Ground-state bootstrap of two coupled Kerr oscillators with one-photon driving

Bosonic modes a and b have, with no cut-off on the number of quanta,
  H = a†²a² − 4a†a − 0.25(a† + a) + 0.5b†²b² − 2(a†b† + ab).
Bound its lowest eigenvalue E₀ on both sides.

Bounds, including derived ones, are rounded outwards (lower ones down, upper ones up). Widths and growth factors come from the printed numbers.

Means are taken in a ground state, averaged over complex conjugation, so they are real. The equations of motion are
  [a, H] = 2a†a² − 4a − 2b† − 0.25
  [b, H] = b†b² − 2a†
Stationarity, ⟨[O, H]⟩ = 0, gives
  O = a: 2⟨a†a²⟩ − 4⟨a⟩ − 2⟨b⟩ − 0.25 = 0
  O = b: ⟨b†b²⟩ − 2⟨a⟩ = 0
  O = a²: 4⟨a†a³⟩ − 6⟨a²⟩ − 4⟨b†a⟩ − 0.5⟨a⟩ = 0
  O = a†b: −2⟨a†b†a²⟩ + ⟨b†²ab⟩ − 2⟨a²⟩ + 4⟨b†a⟩ + 2⟨b²⟩ + 0.25⟨b⟩ = 0
  O = ab: 2⟨a†a²b⟩ + ⟨b†ab²⟩ − 2⟨a†a⟩ − 4⟨ab⟩ − 2⟨b†b⟩ − 0.25⟨b⟩ − 2 = 0
No operator lowers the ground energy, so ⟨O†[H, O]⟩ ≥ 0:
  O = a: −2⟨a†²a²⟩ + 4⟨a†a⟩ + 2⟨ab⟩ + 0.25⟨a⟩ ≥ 0
  O = a†: 2⟨a†²a²⟩ − 2⟨ab⟩ − 0.25⟨a⟩ − 4 ≥ 0
  O = b: −⟨b†²b²⟩ + 2⟨ab⟩ ≥ 0
  O = b†: ⟨b†²b²⟩ − 2⟨ab⟩ + 2⟨b†b⟩ ≥ 0
  O = a†a: 2⟨ab⟩ + 0.25⟨a⟩ ≥ 0
  O = a†b: 2⟨a†²b†a²b⟩ − ⟨a†b†²ab²⟩ + 2⟨a†a²b⟩ − 2⟨b†ab²⟩ − ⟨b†²b²⟩ − 0.25⟨b†ab⟩ + 4⟨ab⟩ − 4⟨b†b⟩ ≥ 0

For a short certificate, H equals −15.7 + v†Gv, where the positive pivots of G's Gaussian elimination show that it is a sum of squares:
  v = (ab, b†b, a†a, b, a, b†, a†, 1), G = [0.599, 0, 0, −0.0276, −0.0084, 0, 0, −1.81; 0, 0.5, −0.2995, 0.0651, 0.0388, −0.0651, −0.0112, −0.355; 0, −0.2995, 1, 0.137, 0.174, −0.1286, −0.174, −2.6; −0.0276, 0.0651, 0.137, 0.12, 0.0001, 0, −0.0981, −0.564; −0.0084, 0.0388, 0.174, 0.0001, 0.1079, −0.0919, 0, −0.692; 0, −0.0651, −0.1286, 0, −0.0919, 0.09, −0.0001, 0.6291; 0, −0.0112, −0.174, −0.0981, 0, −0.0001, 0.0921, 0.616; −1.81, −0.355, −2.6, −0.564, −0.692, 0.6291, 0.616, 15.5179], pivots ≈ 0.60, 0.50, 0.82, 0.073, 0.026, 0.0085, 0.0042, 0.14
So E₀ ≥ −15.7.

By themselves, squares O†O with O above degree 2 add nothing, since their leading terms can't cancel. They count in the rows that impose both ⟨O†O⟩ ≥ 0 and ⟨O†[H, O]⟩ ≥ 0. The table has the least and greatest ⟨H⟩ that the constraints allow, for all O up to a degree, from exactly checked semidefinite duals. The width between them is relative to 2.97, the best upper bound's gain over the best coherent state, whose energy is about −11.731.

constraints | free moments | lower | upper | width | seconds
squares only | 37 | −14.753 | none | — | 0.06
both, degree 2 | 51 | −14.752 | −8.76 | 2.0 | 0.1
both, degree 3 | 120 | −14.7051 | −14.53 | 0.059 | 2
both, degree 4 | 228 | −14.7016 | −14.6949 | 0.0023 | 23

A trial state with 30 oscillator states a mode gives E₀ ≤ −14.7003. With constraints left out at degree 3, each bound's distance from the opposite end of the best interval, [−14.7016, −14.7003], grows by the factor in brackets:

restriction | lower | upper
O above degree 2 only annihilates | −14.740 (×8.3) | −9.94 (×28)
O above degree 2 has at most one creation operator | −14.730 (×6.2) | −11.98 (×16)
no O above degree 2 mixes modes | −14.729 (×6.0) | −12.22 (×14)
⟨O†[H, O]⟩ ≥ 0 only to degree 2, stationarity kept | −14.713 (×2.6) | −12.57 (×12)
⟨O†O⟩ only to degree 2 | −14.744 (×9.1) | −14.15 (×3.2)

With ⟨H⟩ at most the trial state's energy, the constraints bound other means, beside uncertified values.

mean of | certified at degree 3 | an optimum with squares only
a†a | [3.310, 3.328] | 3.32
b†b | [2.501, 2.529] | 2.53
a†²a² | [8.721, 8.816] | 8.72
a† + a | [2.67, 2.78] | 2.66
a†² + a² | [1.999, 2.057] | 1.87
a†b + b†a | [2.056, 2.117] | 1.92
a†b† + ab | [5.977, 6.000] | 5.99
a†b†ab | [9.210, 9.276] | 9.25

The best coherent state, rounded to a = 1.7 and b = 1.5, gives E₀ ≤ −11.726. On the Fock states |2, 1⟩, |2, 2⟩, |3, 2⟩, |3, 3⟩, |4, 3⟩,
  H = [−6, 0, −2√6, 0, 0; 0, −5, −0.25√3, −6, 0; −2√6, −0.25√3, −5, 0, −4√3; 0, −6, 0, −3, −0.5; 0, 0, −4√3, −0.5, −1],
and the vector (0.73, 0.15, 1, 0.12, 0.6) gives E₀ ≤ −12.7. The ratio ⟨a†²a²⟩/⟨a†a⟩² is in [0.787, 0.805], so the number distribution is narrower than Poisson's. The covariance of a†a and b†b is positive, in [0.79, 1.00].